Certifying the spin gap of a C₁₂H₁₀ non-Kekulé diradical with one square and one pentagon in the extended Hubbard model

The molecule is C₁₂H₁₀, with the SMILES [CH2]C([CH2])=CC=C1C=C2C=CC2=C1. Its 12 carbons, numbered in that order, have one π orbital each, and the 13 bonds are 1–2–3, 4–5–…–12, 2–4, 6–12 and 8–11. The Hamiltonian is H = −t Σ hᵢⱼ + U Σ nᵢ↑nᵢ↓ + V Σ (nᵢ − 1)(nⱼ − 1), where hᵢⱼ = Σσ (c†ᵢσ cⱼσ + h.c.) hops along a bond. Here t = 1, U = 3 and V = 0.5 on the bonds, so energies are in units of t.

For 12 π electrons in this finite lattice model, E(S) is the lowest energy with total spin S. Which spin lies lowest, and by how much?

Bounds are rounded outwards (lower ones down, upper ones up). Gaps and ratios come from the rounded numbers.

The Hückel levels are −2.4284, −1.9145, −1.5010, −0.8019, −0.6871, 0 (twice), 0.5550, 0.7757, 1.7044, 2.0508 and 2.2470, so 12 free electrons leave an open shell, with two in the two orbitals at 0. That level is spanned by |1⟩ − |3⟩ and |1⟩ − |4⟩ + |6⟩ − |8⟩ + |9⟩ + |10⟩ − |11⟩. The odd ring on atoms 6, 7, 8, 11 and 12 puts the graph outside Lieb's theorem. The table has the first four of the seven possible spins.

S | multiplets | free electrons | E(S) ≤ (Lanczos vector)
0 | 226,512 | −14.67 | −8.709
1 | 382,239 | −14.67 | −8.810
2 | 196,625 | −13.42 | −7.968
3 | 44,044 | −11.85 | −7.171

The trial states suggest Δ = E(0) − E(1) ≈ 0.101, but a positive lower bound on Δ needs a lower bound on E(0) above −8.810. We minimize ⟨H⟩ over moments for which ⟨A†B⟩ is a positive semidefinite matrix, and verify the dual solution in interval arithmetic. The sector enters as ⟨A†Z⟩ = 0 for Z = Σnᵢ − 12 and the total Sᶻ − S and S⁺, which annihilate a multiplet's top state. Moments are averaged over the four permutations of the atoms that preserve H. Rung 0 draws A and B from 1, cᵢσ, nᵢ, nᵢ↑nᵢ↓, cᵢ↑cᵢ↓ and the spins Sᵢ, and each later rung adds a family, all together with adjoints, spin-rotated images and i ↔ j.

rung | added | moments | seconds | E(0) ≥ | E(1) ≥ | Δ ≥ | Δ ≤
0 | – | 257 and 467 | 0.7 | −14.639 | −14.639 | −5.829 | 5.930
1 | nᵢ↓cᵢ↑ on the 12 atoms | 358 and 669 | 0.9 | −10.754 | −10.525 | −1.944 | 1.816
2 | c†ᵢσ cⱼσ′ and cᵢσ cⱼσ′ on the 13 bonds | 817 and 1863 | 11 | −9.946 | −9.740 | −1.136 | 1.031
3 | Sᶻᵢcⱼ↑ + S⁻ᵢcⱼ↓ on the 13 bonds | 1171 and 2571 | 20 | −9.446 | −9.344 | −0.636 | 0.635
4 | nᵢcⱼ↑ on the 13 bonds | 1743 and 3737 | 35 | −9.312 | −9.188 | −0.502 | 0.479

No rung proves Δ > 0: the last leaves 0.603 between the bounds on E(0), which is 6.0 times the expected gap. The differences of each rung's two lower bounds, −0.229, −0.206, −0.102 and −0.124 from rung 1 on, are only estimates, and rungs 1, 2, 3 and 4 have the sign opposite to the trial states'.

Fixing Sᶻ = 0 alone could never prove this order, since the triplet has such a component too. At rung 2 the bound with no condition on the spin is −9.961, against −9.946 for S = 0.

Some uncertified moments at rung 4, beside the symmetry-averaged trial states', are:

moment | S = 0, optimum | S = 0, trial | S = 1, optimum | S = 1, trial
⟨Sᶻ₁⟩ | 0.000 | 0.000 | 0.309 | 0.332
⟨Sᶻ₂⟩ | 0.000 | 0.000 | −0.077 | −0.106
⟨Sᶻ₄⟩ | 0.000 | 0.000 | 0.110 | 0.171
⟨Sᶻ₅⟩ | 0.000 | 0.000 | −0.023 | −0.094
⟨Sᶻ₆⟩ | 0.000 | 0.000 | 0.068 | 0.153
⟨Sᶻ₇⟩ | 0.000 | 0.000 | 0.018 | −0.065
⟨Sᶻ₈⟩ | 0.000 | 0.000 | 0.066 | 0.113
⟨Sᶻ₉⟩ | 0.000 | 0.000 | 0.068 | 0.059
⟨h₁₂⟩ | 1.093 | 1.169 | 1.088 | 1.114
⟨h₂₄⟩ | 0.869 | 0.605 | 0.865 | 0.799
⟨h₄₅⟩ | 1.321 | 1.510 | 1.287 | 1.312
⟨h₅₆⟩ | 0.957 | 0.739 | 0.979 | 0.970
⟨h₆₇⟩ | 0.977 | 0.999 | 0.959 | 0.907
⟨h₇₈⟩ | 1.220 | 1.233 | 1.212 | 1.312
⟨h₈₉⟩ | 0.849 | 0.780 | 0.854 | 0.755
⟨h₈,₁₁⟩ | 0.617 | 0.578 | 0.618 | 0.570
electrons per orbital at −0.6871 | 1.787 | 1.817 | 1.737 | 1.774
electrons per orbital at 0.0000 | 0.972 | 0.998 | 0.978 | 1.007
electrons per orbital at 0.5550 | 0.321 | 0.209 | 0.338 | 0.204
electrons per orbital at 0.7757 | 0.185 | 0.187 | 0.209 | 0.195

For other values of V the first rungs give these lower bounds on Δ.

V | E(1) ≤ | E(0) ≤ | difference | rung 1 | rung 2 | rung 3
0 | −8.139 | −8.035 | 0.104 | −1.174 | −1.094 | −0.481
0.375 | −8.631 | −8.530 | 0.101 | −1.731 | −1.120 | −0.591
0.75 | −9.196 | −9.097 | 0.099 | −2.417 | −1.176 | −0.741
1.5 | −10.721 | −10.643 | 0.078 | −4.426 | −1.438 | −1.330
3 | −19.315 | −19.312 | 0.003 | −7.398 | −2.875 | −2.875